Order of two Bloch levels at Γ in a hexagonal lattice with plane group p6

A particle in the infinite continuum has H = −∇² + V, with

V = 0.4 C₁ + 0.2 C₂
C₁ = cos x + cos y + cos(x − y)
C₂ = cos(3x − y) + cos(2x − 3y) + cos(x + 2y)

The coordinates are the phases bᵢ·r of the cell's reciprocal basis, so ∇² = ∂x² + ∂x∂y + ∂y², with energies in units of ħ²b₁²/2m. Reciprocal vectors G = (h, j) have integer entries, and |G|² = h² + hj + j².

At Bloch vector k = (0, 0), sector A is odd under (x, y) → (y, −x + y). Sector B is even under (y, −x + y). Bound their lowest levels, E_A and E_B, and Δ = E_B − E_A.

Bounds are rounded outwards (lower ones down, upper ones up), and each term in a sum's upper bound is rounded up. Percentages, and bounds on Δ for this V, come from the printed numbers.

Term by term V ≥ −(0.4×3 + 0.2×3) = −1.8, and subdividing the cell proves V ≥ v = −0.901.

Sector A has symmetrized waves of kinetic energy 1, 3, 4, …, of which seven are needed.

function | kinetic energy t | mean square
f₁ = sin x − sin y − sin(x − y) | 1 | 3/2
f₂ = sin(2x − y) − sin(x − 2y) − sin(x + y) | 3 | 3/2
f₃ = sin 2x − sin 2y − sin(2x − 2y) | 4 | 3/2
f₄ = sin(3x − 2y) − sin(2x + y) − sin(x − 3y) | 7 | 3/2
f₅ = sin 3x − sin 3y − sin(3x − 3y) | 9 | 3/2
f₆ = sin(4x − 2y) − sin(2x − 4y) − sin(2x + 2y) | 12 | 3/2
f₇ = sin(4x − y) − sin(3x − 4y) − sin(x + 3y) | 13 | 3/2

C₁f₁ = −f₁ + (1/2) f₃
C₂f₁ = −(1/2) f₂ + (1/2) f₃ + (1/2) f₄ − (1/2) f₅ − (1/2) f₆ + (1/2) f₇
Vf₁ = −0.4 f₁ − 0.1 f₂ + 0.3 f₃ + 0.1 f₄ − 0.1 f₅ − 0.1 f₆ + 0.1 f₇

So f₁ has energy θ = 1 − 0.4 = 0.6, and squared couplings (after normalization) w₂ = 0.1² = 0.01, w₃ = 0.3² = 0.09, w₄ = 0.1² = 0.01, w₅ = 0.1² = 0.01, w₆ = 0.1² = 0.01 and w₇ = 0.1² = 0.01. Orthogonal to f₁, H ≥ t + v ≥ 3 − 0.901 = 2.099. By the Schur complement, any E below 2.099 with Σ w/(t + v − E) ≤ θ − E is a lower bound. At E = 0.552 the sum is 0.01/1.547 + 0.09/2.547 + 0.01/5.547 + 0.01/7.547 + 0.01/10.547 + 0.01/11.547 ≤ 0.0065 + 0.0354 + 0.0019 + 0.0014 + 0.0010 + 0.0009 = 0.0471, and θ − E = 0.048, so E_A ≥ 0.552. Temple's inequality, with variance Σw = 0.14 and the second level at least 2.099, gives 0.6 − 0.14/1.499 ≥ 0.506. V averages 0 in f₃, so f₁ + u f₃ has energy (0.6 + 0.6 u + 4 u²)/(1 + u²), and u = −0.088 gives E_A ≤ 0.574.

Sector B starts at t = 0, 1, 3, …, of which three are needed.

function | t | mean square
g₁ = 1 | 0 | 1
g₂ = cos x + cos y + cos(x − y) | 1 | 3/2
g₃ = cos(3x − y) + cos(2x − 3y) + cos(x + 2y) | 7 | 3/2

C₁g₁ = g₂
C₂g₁ = g₃
Vg₁ = 0.4 g₂ + 0.2 g₃

Here θ = 0, and w₂ = 0.4²×(3/2) = 0.24 and w₃ = 0.2²×(3/2) = 0.06. E must stay below 1 − 0.901 = 0.099. At E = −0.45 the sum is 0.24/0.549 + 0.06/6.549 ≤ 0.438 + 0.010 = 0.448, and θ − E = 0.45, so E_B ≥ −0.45. Temple's inequality, with variance Σw = 0.3, gives 0 − 0.3/0.099 ≥ −3.04. V averages 0.4 in g₂, so g₁ + u g₂ has energy (1.2 u + 2.1 u²)/(1 + 1.5 u²), and u = −0.26 gives E_B ≤ −0.15.

So far −1.024 ≤ Δ ≤ −0.702, which already puts B lower. Now let P project on a sector's n functions of least kinetic energy, listed above or not. Ritz's upper bound ignores the rest. Schur's lower bound keeps the couplings to them, but lowers V to −0.901 among them. Aronszajn's lowers W = V + 0.901 ≥ 0 to WP(PWP)⁻¹PW, and also bounds the second level, which Temple's inequality needs.

sector | n | Ritz (upper) | Schur | Aronszajn | Temple | (upper − best lower)/splitting | time
A | 1 | 0.600 | 0.553 | 0.557 | 0.507 | 5.8% | 4 ms
A | 3 | 0.5704 | 0.5642 | 0.5644 | 0.5509 | 0.81% | 3 ms
A | 7 | 0.56586 | 0.56491 | 0.56492 | 0.56131 | 0.13% | 3 ms
A | 16 | 0.56498133 | 0.56498094 | 0.56498094 | 0.56497676 | 5.3×10⁻⁵% | 4 ms
B | 1 | 0.00 | −0.45 | −0.35 | −0.44 | 48% | 3 ms
B | 3 | −0.161 | −0.174 | −0.173 | −0.205 | 1.6% | 3 ms
B | 7 | −0.17136 | −0.17162 | −0.17162 | −0.17325 | 0.035% | 3 ms
B | 16 | −0.17159512 | −0.17159559 | −0.17159559 | −0.17160310 | 6.4×10⁻⁵% | 4 ms

Hence −0.73657692 ≤ Δ ≤ −0.73657606, and B is lower. Among all the levels at this k (uncertified), E_A is band 2 and E_B is band 1.

First-order perturbation theory gives Δ = −0.6. Second order gives 0.6 − 0.01/2 − 0.09/3 − 0.01/6 − 0.01/8 − 0.01/11 − 0.01/12 ≈ 0.56034 for A, which is provably too low, by about 0.63% of |Δ|. For B it gives 0 − 0.24/1 − 0.06/7 ≈ −0.24857, which is provably too low, by about 10% of |Δ|.

By Hellmann–Feynman, ⟨C⟩ is a level's slope in that term's amplitude. Every term has mean 0 in g₁. The means in the converged states are uncertified, and the last column is proved.

term | mean in f₁ | in state A | in state B | Δ without the term
C₁ | −1 | −1.08 | −0.67 | [−0.996, −0.995]
C₂ | 0 | −0.17 | −0.10 | [−0.748, −0.747]